H⁻ in a trap, lowest ³S state: from a local energy fitted at a few configurations to a proof

Electrons 1 and 2 move around a fixed nucleus of charge 1. Their distances from it are a and b, and from each other u, and ∇ acts on the coordinates of both. A harmonic trap of frequency 0.2 pulls both towards the nucleus. E is the lowest level with orbital angular momentum 0 whose spatial wave function is antisymmetric in 1 and 2. In atomic units
  H = −∇²/2 + V, with V = −1/a − 1/b + 1/u + a²/50 + b²/50.
A large variational calculation gives E ≈ 0.073739 (computed). The task is to prove a lower bound without a basis set.

Use Hylleraas's coordinates s = a + b, t = a − b and u. Let p = ab, and let c = (a² + b² − u²)/(2ab) be the cosine of the angle at the nucleus. So V = 1/u − s/p + s²/100 + t²/100, and the configurations are |t| ≤ u ≤ s. The lowest state is unique and has no nodes beyond those that its symmetry forces, so it is χ times a function of s, t and u that is even in t, where χ = st. As ∇²χ = 0, ∇²(χf) = χΔf, where Δf = ∇²f + 2∇χ·∇f/χ. Then
  |∇s|² = 2, |∇t|² = 2, |∇u|² = 2, ∇s·∇t = 0, ∇s·∇u = s(1 − c)/u, ∇t·∇u = t(1 + c)/u, Δs = 4/s + 2s/p, Δt = 4/t − 2t/p, Δu = 8/u.

The local energy of φ = χ exp(−S) is
  W = Hφ/φ = V + ΔS/2 − |∇S|²/2.
For any state ψ of this form, integration by parts gives ⟨ψ|H − W|ψ⟩ = ∫|∇ψ − ψ∇φ/φ|²/2 ≥ 0, so E ≥ inf W (Barta's inequality). Here S must be finite inside the region. It may have cusps, but no kink across a surface, which would add a delta function to W. It is easy to choose the coefficients that maximize the lowest W on a sample of configurations, but that proves nothing, since the optimum tends to push W down wherever it is not sampled. So minimize W numerically to find a counterexample, a simple configuration where W is lower, add it to the sample, and optimize again. The coefficients are rounded one at a time, optimizing the rest again. Rounding can lower W a little. The final bound is a round number just below inf W, and its gap to E comes from the printed numbers. Where W can diverge, the constraint is that its leading coefficient is not negative. Limits are for ε → 0⁺.

Take S = αs + βu + γ(a² + b²) + δt²/s + ηt²u/s², for which
  ∂S/∂s = α − δt²/s² − 2ηt²u/s³ + γa + γb,
  ∂S/∂t = 2δt/s + 2ηtu/s² + γa − γb,
  ∂S/∂u = β + ηt²/s²,
  ΔS = 4(α + 3δ)/s − 4ηt²(1 − c)/(s²u) + 4ηt²(1 + c)/(s²u) + 8ηt²/(s²u) + 12ηu/s² + 4ηt²u/s⁴ + 8β/u + 12γ + 4γa/s + 4γa/t + 4γb/s − 4γb/t + 2αs/p − 6δt²/(sp) − 8ηt²u/(s²p).
The last two terms of S were picked by scanning about 55 simple ones, with constants sized from the variational wave function. That scan already optimized S over all configurations, and proved E ≥ 0.037 with
  S = 0.673s − 0.076u + 0.059(a² + b²) − 0.152t²/s + 0.03t²u/s².
Here the coefficients are found again from a sample, and the known optimum's gap to E sets how finely to round, and when to stop.

Begin with a sample of typical configurations, drawn at random from the variational wave function and moved to the nearest points of a coarse grid:
  s = 2.8, t = 2, u = 2.4 (85° apart as seen from the nucleus): W ≈ −2.38 + 3.63α + 1.67β + 10γ − 2.32δ − 2.03η − (α + 0.535β + 2.8γ − 0.51δ − 0.602η)² − (0.845β + 1.07γ + 0.763δ + 1.09η)² − (1.69γ + 1.21δ + 1.04η)²
  s = 6, t = 4, u = 6 (in line on opposite sides of the nucleus): W ≈ −0.5133 + 1.533α + 0.6667β + 10γ − 0.6δ − 0.9852η − (α + β + 6γ − 0.4444δ − 0.4444η)² − (4γ + 1.333δ + 1.333η)²
  s = 6.4, t = 4, u = 6 (127° apart as seen from the nucleus): W ≈ −0.2894 + 1.338α + 0.6667β + 10γ − 0.2644δ − 0.4056η − (α + 0.8547β + 6.4γ − 0.3906δ − 0.3986η)² − (0.5191β + 1.021γ + 0.319δ + 0.5018η)² − (3.868γ + 1.209δ + 1.133η)²
  s = 7, t = 4, u = 6 (102° apart as seen from the nucleus): W ≈ −0.03182 + 1.134α + 0.6667β + 10γ + 0.02597δ + 0.03626η − (α + 0.7071β + 7γ − 0.3265δ − 0.3289η)² − (0.7071β + 1.486γ + 0.4244δ + 0.5947η)² − (3.714γ + 1.061δ + 0.9095η)²
  s = 3.4, t = 2, u = 2.4 (58° apart as seen from the nucleus): W ≈ −1.23 + 2.39α + 1.67β + 10γ − 0.103δ + 0.517η − (α + 0.33β + 3.4γ − 0.346δ − 0.374η)² − (0.944β + 1.35γ + 0.797δ + 0.889η)² − (1.47γ + 0.866δ + 0.611η)²
  s = 3.4, t = 1, u = 1.4 (35° apart as seen from the nucleus): W ≈ −0.448 + 1.876α + 2.857β + 10γ + 1.43δ + 1.013η − (α + 0.2208β + 3.4γ − 0.08651δ − 0.05214η)² − (0.9753β + 0.6658γ + 0.3916δ + 0.2456η)² − (0.7461γ + 0.4389δ + 0.1807η)²

Round 1. The best coefficients for the sample are about η = 0.07, δ = 0.15, γ = −0.018, β = −0.191 and α = 1.25, and the lowest W in it is then 0.160. That is above the computed E, so W must be lower somewhere else.
A counterexample is s = 5 + ε, t = 5, u = 5 (electron 2 at the nucleus, in line on the same side of the nucleus), where
  εW → 2α − 6δ − 8η − 2.
With these coefficients that is −0.96, so W → −∞. Add it to the sample.

Round 2. The best coefficients for the sample are about η = 0.065, δ = −0.076, γ = 0.0073, β = −0.113 and α = 1.032, and the lowest W in it is then 0.109. That is above the computed E, so W must be lower somewhere else.
A counterexample is s = 6, t = 2, u = 4 (76° apart as seen from the nucleus), where
  W = −α² − 9αβ/8 − 12αγ + 2αδ/9 + 37αη/216 − β² − 8βγ − 7βδ/24 − βη/3 − 40γ² − 4γδ/3 − 8γη/9 − 37δ²/81 − 1279δη/1944 − 178η²/729 + 13α/12 + β + 10γ + 3δ/4 + 197η/324 − 1/10.
With these coefficients that is −0.078. Add it to the sample.

Round 3. The best coefficients for the sample are about η = −0.15, δ = 0.18, γ = 0.0067, β = 0.015 and α = 0.941, and the lowest W in it is then 0.075.
A counterexample is s = 2.03, t = 2, u = 2 (in line on the same side of the nucleus), where
  W ≈ −66.582 + 68.148α + 2β + 10γ − 192.62δ − 249.18η − (α + 2.03γ − 0.97066δ − 1.9126η)² − (β + 2γ + 1.9704δ + 2.912η)².
With these coefficients that is −0.793. Add it to the sample.

Round 4. The best coefficients for the sample are about η = −0.16, δ = 0.19, γ = 0.0053, β = 0.019 and α = 0.946, and the lowest W in it is then 0.075.
A counterexample is s = 3.2, t = 3, u = 3 (in line on the same side of the nucleus), where
  W ≈ −9.79685 + 10.9476α + 1.33333β + 10γ − 25.3427δ − 29.4056η − (α + 3.2γ − 0.878906δ − 1.64795η)² − (β + 3γ + 1.875δ + 2.63672η)².
With these coefficients that is −0.596. Add it to the sample.

Round 5. The best coefficients for the sample are about η = −0.11, δ = 0.051, γ = 0.032, β = 0.0036 and α = 0.793, and the lowest W in it is then 0.070.
A counterexample is s = 3.5, t = 3, u = 3 (in line on the same side of the nucleus), where
  W ≈ −3.762 + 4.879α + 1.333β + 10γ − 7.78δ − 7.062η − (α + 3.5γ − 0.7347δ − 1.259η)² − (β + 3γ + 1.714δ + 2.204η)².
With these coefficients that is −0.203. Add it to the sample.

Round 6. The best coefficients for the sample are about η = 0.024, δ = −0.14, γ = 0.051, β = −0.03 and α = 0.677, and the lowest W in it is then 0.063.
A counterexample is s = 3.2, t = 3, u = 3.2 (in line on opposite sides of the nucleus), where
  W ≈ −9.8177 + 10.948α + 1.25β + 10γ − 25.343δ − 33.866η − (α + β + 3.2γ − 0.87891δ − 0.87891η)² − (3γ + 1.875δ + 1.875η)².
With these coefficients that is −0.035. Add it to the sample.

Round 7. The best coefficients for the sample are about η = 0.017, δ = −0.14, γ = 0.055, β = −0.031 and α = 0.662, and the lowest W in it is then 0.063.
A counterexample is s = 4, t = 2, u = 4 (in line on opposite sides of the nucleus), where
  W ≈ −0.8833 + 1.833α + β + 10γ + 0.5δ + 0.2917η − (α + β + 4γ − 0.25δ − 0.25η)² − (2γ + δ + η)².
With these coefficients that is 0.007. Add it to the sample.

Round 8. The best coefficients for the sample are about η = 0.023, δ = −0.17, γ = 0.076, β = −0.056 and α = 0.594, and the lowest W in it is then 0.059.
A counterexample is s = ε, t = 0, u = ε (both at the nucleus, in line on opposite sides of the nucleus), where
  εW → 6α + 4β + 6δ + 6η − 3.
With these coefficients that is −0.54, so W → −∞. Add it to the sample.

Round 9. The best coefficients for the sample are about η = 0.024, δ = −0.145, γ = 0.061, β = −0.065 and α = 0.6663, and the lowest W in it is then 0.050.
A counterexample is s = 6, t = 0, u = 5 (113° apart as seen from the nucleus), where
  W = −α² − 5αβ/3 − 12αγ − β² − 10βγ − 36γ² + α + 4β/5 + 10γ + δ + 5η/6 − 8/75.
With these coefficients that is 0.035. Add it to the sample.

Round 10. The best coefficients for the sample are about η = 0.036, δ = −0.156, γ = 0.055, β = −0.091 and α = 0.682, and the lowest W in it is then 0.048.
A counterexample is s = 5, t = 3, u = 3 (in line on the same side of the nucleus), where
  W ≈ −0.577 + 1.65α + 1.33β + 10γ − 0.15δ + 0.686η − (α + 5γ − 0.36δ − 0.432η)² − (β + 3γ + 1.2δ + 1.08η)².
With these coefficients that is 0.025. Add it to the sample.

Round 11. The best coefficients for the sample are about η = 0.029, δ = −0.15, γ = 0.057, β = −0.076 and α = 0.672, and the lowest W in it is then 0.043.
A counterexample is s = 3, t = 2.5, u = 3 (in line on opposite sides of the nucleus), where
  W ≈ −3.8778 + 5.0303α + 1.3333β + 10γ − 7.0909δ − 9.6582η − (α + β + 3γ − 0.69444δ − 0.69444η)² − (2.5γ + 1.6667δ + 1.6667η)².
With these coefficients that is 0.027. Add it to the sample.

Round 12. The best coefficients for the sample are about η = 0.023, δ = −0.145, γ = 0.057, β = −0.073 and α = 0.671, and the lowest W in it is then 0.042.
A counterexample is s = 4, t = 3, u = 3 (in line on the same side of the nucleus), where
  W ≈ −1.7024 + 2.7857α + 1.3333β + 10γ − 2.3571δ − 1.0212η − (α + 4γ − 0.5625δ − 0.84375η)² − (β + 3γ + 1.5δ + 1.6875η)².
With these coefficients that is 0.027. Add it to the sample.

Round 13. The best coefficients for the sample are about η = 0.03, δ = −0.15, γ = 0.06, β = −0.079 and α = 0.674, and the lowest W in it is then 0.040.
No configuration is much lower now. With S = 0.674s − 0.079u + 0.06(a² + b²) − 0.15t²/s + 0.03t²u/s², the inequality W ≥ 0.033, with its denominators cleared, was verified rigorously for all configurations by Bernstein subdivision. That proves E ≥ 0.033, which leaves a gap of 0.041 to the computed E. This bound is worse than the 0.037 that the scan had already proved. Without rounding, the lowest W in the sample could reach 0.041 (computed). So no coefficients can give more than about that, and the rest of the gap needs more terms.